A moment hierarchy for spins 1 on a centred wheel with 12 spokes

All 13 sites have spin s = 1. H = Σ J Sᵢ·Sⱼ over 24 bonds:
J = 1 on the path 1–2–…–13, 1–12, 1–13, 2–13, 3–13, 4–13, 5–13, 6–13, 7–13, 8–13, 9–13, 10–13, 11–13
It has 1,594,323 states and 24 site symmetries. Enclose its ground-state energy E₀.

Bounds are rounded outwards (lower ones down, upper ones up). Gaps and percentages come from the printed bounds.

Luttinger–Tisza. As a matrix, J + diag(μ) ⪰ 0 for μ = 2 on {1…12} and 3 on {13}. Then H + ½Σ μSᵢ² is a sum of squares, and E₀ ≥ −½Σ μ s(s+1) = −½(12×2×2 + 3×2) ≥ −27.000. With s² instead, unentangled states have ⟨H⟩ ≥ −13.500.

Or split H into solvable pieces and their symmetry images, and add up the minima. S(A) sums the spins on the sites A:
  0.25 S₁·S(2,12) ≥ −0.25×1×(2 + 1) = −0.75 [12 images]
  0.25 S(1,2,13)² ≥ 0 [12 images]
Pairs in several pieces get their full J: 0.5 + 2×0.25 = 1 on 1–2; 2×0.5 = 1 on 1–13 (and pairs equivalent by symmetry). Subtract the squares' s(s+1) terms, 9×2 = 18. So E₀ ≥ −12×0.75 − 18 = −27. Luttinger–Tisza's optimum would make 0.25 S₁·S(2,12) ≈ −0.87, below its minimum.

Singlets on 1–13, 2–3, 4–5, 6–7, 8–9, 10–11 give E₀ ≤ −6×2 = −12.

Matrix-product states of spin 1 keeping 10, 30, 100 and 300 multiplets (2 s) certify E₀ ≤ −18.340, −18.523, −18.529 and −18.529. From below, minimize ⟨H⟩ over moments that obey ⟨O†O⟩ ≥ 0 for O in a growing span of operators, and two commutator conditions that any ground state meets. Quadratics are Sᵢ·Sⱼ, Sᵢ×Sⱼ and the symmetric traceless tensors SᵢᵃSⱼᵇ (also with i = j). Gaps are relative to the best trial energy, −18.529:
  the identity and the 13 spins, which is Luttinger–Tisza with the best μ (7 moments, <0.1 s): E₀ ≥ −27.000, gap 46%
  + quadratics on the 24 bonds (61 moments, <0.1 s): E₀ ≥ −19.923, gap 7.5%
  + quadratics on all 78 pairs (170 moments, 0.2 s): E₀ ≥ −19.006, gap 2.6%
  + ⟨[H, Sᵢ·Sⱼ×Sₖ]⟩ = 0 (170 moments, 0.1 s): E₀ ≥ −18.995, gap 2.5%
  + ⟨[O†, [H, O]]⟩ ≥ 0 (170 moments, 0.5 s): E₀ ≥ −18.904, gap 2.0%
  + Sᵢ(Sⱼ·Sₖ) and Sᵢ·Sⱼ×Sₖ on connected sites (902 moments, 3 s): E₀ ≥ −18.652, gap 0.66%
So −1.4348 ≤ E₀/13 ≤ −1.4253. Entanglement gains at least −13.5 + 18.529 = 5.029, and the enclosure's width, 0.123, is 2.4% of that.

The quadratics gain 7.994 in reaching −19.006. That bound falls to −19.811 (10% of the gain lost) without Sᵢ·Sⱼ, falls to −22.955 (49% of the gain lost) without Sᵢ×Sⱼ and falls to −19.020 (under 1% of the gain lost) without the tensors.

Uncertified mean ⟨Sᵢ·Sⱼ⟩ in the last relaxation (trial state in brackets):
  distance 1: −1.312 (−1.294) on 12 pairs like 1–2, −0.242 (−0.250) on 12 pairs like 1–13
  distance 2: 0.804 (0.819) on 12 pairs like 1–3, −0.609 (−0.641) on 12 pairs like 1–4, 0.570 (0.609) on 12 pairs like 1–5, −0.479 (−0.524) on 12 pairs like 1–6, 0.516 (0.564) on 6 pairs like 1–7
The pieces' gap of 46% arises as the trial state's unrounded correlations give 0.25 S₁·S(2,12) ≈ −0.65 against −0.75 and 0.25 S(1,2,13)² ≈ 0.60 against 0.

With ⟨H⟩ at most the trial energy, quadratics and commutators certify that in any ground state ⟨Sᵢ·Sⱼ⟩, averaged over the 12 pairs like 1–13, is in [−0.379, −0.154], out of [−2, 1]. Likewise S(S+1) ≤ 9.1, so the total spin is at most 2.